Ground-state bootstrap of a double well coupled to a harmonic mode

On the whole of ℝ², with ħ = 1, H = 0.25p_x² + 0.5p_y² + V and
  V = 0.5(x² − 1)² + 2(y − x)².
Bound the ground energy E₀ on both sides.

Bounds, including derived ones, are rounded outwards (lower ones down, upper ones up). Widths, growth factors and percentages come from the printed numbers, and keep two significant digits.

Expanded, V = 0.5x⁴ + x² − 4xy + 2y² + 0.5. The ground state is invariant under (x, y) → (−x, −y). The partial derivatives of V are
  V_x = 2x³ + 2x − 4y
  V_y = −4x + 4y
Stationarity, ⟨[H, O]⟩ = 0, gives
  O = xp_x: ⟨p_x²⟩ = 4⟨x⁴⟩ + 4⟨x²⟩ − 8⟨xy⟩
  O = yp_y: ⟨p_y²⟩ = −4⟨xy⟩ + 4⟨y²⟩
  O = 2xp_y − yp_x: −2⟨x³y⟩ − 8⟨x²⟩ + 6⟨xy⟩ + 4⟨y²⟩ = 0
So E₀ = ⟨ε⟩, with ε = 1.5x⁴ + 2x² − 8xy + 4y² + 0.5.

Every state has ⟨O†O⟩ ≥ 0, and the ground state also has ⟨O†[H, O]⟩ ≥ 0, as O cannot lower its energy. For O = ∂_x + W, with a polynomial W, these are ⟨P⟩ ≥ 0 and ⟨N⟩ ≥ 0, where
  P = 2xV_x + W² − W_x, N = ½V_xx − 2WV_x + 0.25W_x² + 0.5W_y², and likewise in the other variables, with their own ⟨p²⟩ from above as the first term of P.

From below:
  O = ∂_x + 1.8x − 1.5y: P₁ = 4x⁴ + 7.24x² − 13.4xy + 2.25y² − 1.8
  O = ∂_y − 1.5x + 1.6y: P₂ = 2.25x² − 8.8xy + 6.56y² − 1.6
  ε − 0.25P₁ − 0.5P₂ = 0.5x⁴ − 0.935x² − 0.25xy + 0.1575y² + 1.75
This equals 1.2 + Σ vᵀGv, where the positive pivots of G's Gaussian elimination show that it is a sum of squares:
  v = (x², 1), G = [0.5, −0.5175; −0.5175, 0.55], pivots ≈ 0.50, 0.014
  v = (y, x), G = [0.1575, −0.125; −0.125, 0.1], pivots ≈ 0.16, 7.9×10⁻⁴
Hence E₀ ≥ 1.2.

From above:
  O = ∂_x + 1.5x − 1.88y + 0.729x³: P₃ = 0.531441x⁶ + 6.187x⁴ − 2.74104x³y + 4.063x² − 13.64xy + 3.5344y² − 1.5
  O = ∂_x + 3.09x − 0.457y + 0.065x³: N₄ = −0.26x⁶ − 12.61049375x⁴ + 2.348x³y − 9.058725x² + 26.548xy − 3.656y² + 3.4914495
  O = ∂_y − 0.858x + 1.95y − 0.615x³: P₅ = 0.378225x⁶ + 1.05534x⁴ − 2.3985x³y + 0.736164x² − 7.3462xy + 7.8025y² − 1.95
  O = ∂_y − 0.716x + 1.96y + 0.156x³: N₆ = 1.302756x⁴ − 1.248x³y − 5.895544x² + 21.408xy − 15.68y² + 4.048964
  −ε − 0.0058P₃ − 0.134N₄ − 0.0335P₅ − 0.251N₆ = 0.0190871047x⁶ − 0.2084240835x⁴ + 0.094863782x³y + 0.6454238x² − 0.6056303xy + 0.14370073y² − 1.910119197
This equals −1.910119197 + vᵀGv:
  v = (x³, y, x), G = [0.0190871047, 0.047431891, −0.10421204175; 0.047431891, 0.14370073, −0.30281515; −0.10421204175, −0.30281515, 0.6454238], pivots ≈ 0.019, 0.026, 0.0020
Hence E₀ ≤ 1.910119197.

Give weight 1 to x and weight 2 to y and each momentum. Both conditions, for all O up to a total weight, and stationarity, for products of two such O, form a semidefinite program in the moments. Its least and greatest ⟨H⟩ bound E₀, and its duals are checked exactly. The width between the bounds is relative to the zero-point energy, E₀ − min V ≈ 1.62.

constraints | free moments | lower | upper | width | seconds
⟨V⟩ with position moments only | 4 | 0 | none | — | 0.01
weight 2, without ⟨O†[H, O]⟩ ≥ 0 | 4 | 1.26 | none | — | 0.02
weight 2 (6 operators) | 4 | 1.26 | 1.712 | 0.28 | 0.04
weight 3 (10 operators) | 8 | 1.592 | 1.712 | 0.074 | 0.05
weight 4 (20 operators) | 13 | 1.62068 | 1.6292 | 0.0053 | 0.09
weight 5 (30 operators) | 22 | 1.6210125 | 1.621054 | 2.6×10⁻⁵ | 0.2
weight 6 (50 operators) | 29 | 1.62102172 | 1.62102174 | 1.2×10⁻⁸ | 0.7

Trial states give E₀ ≤ 1.941 (Hartree product) and E₀ ≤ 1.62102174 (44 oscillator states a variable). The bootstrap's upper bound passes the first at weight 2.

With constraints left out at weight 4, each bound's distance from the opposite end of the best interval, [1.62102172, 1.62102174], grows by the factor in brackets:

restriction | lower | upper
momenta appear in no product | 1.580 (×120) | 1.712 (×11)
no O above weight 2 mixes variables | 1.6166 (×13) | 1.675 (×6.6)
⟨O†O⟩ only without momenta | 0.96 (×1900) | 1.683 (×7.6)
⟨O†[H, O]⟩ ≥ 0 only to weight 3, stationarity kept | 1.592 (×85) | 1.712 (×11)
⟨O†O⟩ only to weight 3 | 1.6184 (×7.7) | 1.678 (×7.0)

The same constraints bound other means. The further columns are uncertified.

mean of | certified at weight 4 | a loose optimum at weight 2, without ⟨O†[H, O]⟩ ≥ 0 | Hartree product state
x² | [0.560, 0.578] | 1.041 | 0.72
y² | [0.689, 0.710] | 1.16 | 0.83
xy | [0.472, 0.492] | 0.95 | 0.58
x⁴ | [0.684, 0.713] | 1.083 | 0.87
p_x² | [1.195, 1.230] | 0.93 | 1.75

The loose optimum has ⟨x⁴⟩/⟨x²⟩² = 1.00, as if |x| took a single value, while the true ratio is in [2.04, 2.28]. The variance of x is at least 0.56, so the dipole sum rule makes its polarizability at least 8 × 0.56² ≥ 2.508. A Gaussian with variances 0.14 and 0.25, centred at (−0.76, −0.76), gives E₀ ≤ 1.948, above the best upper bound by 20% of the zero-point energy.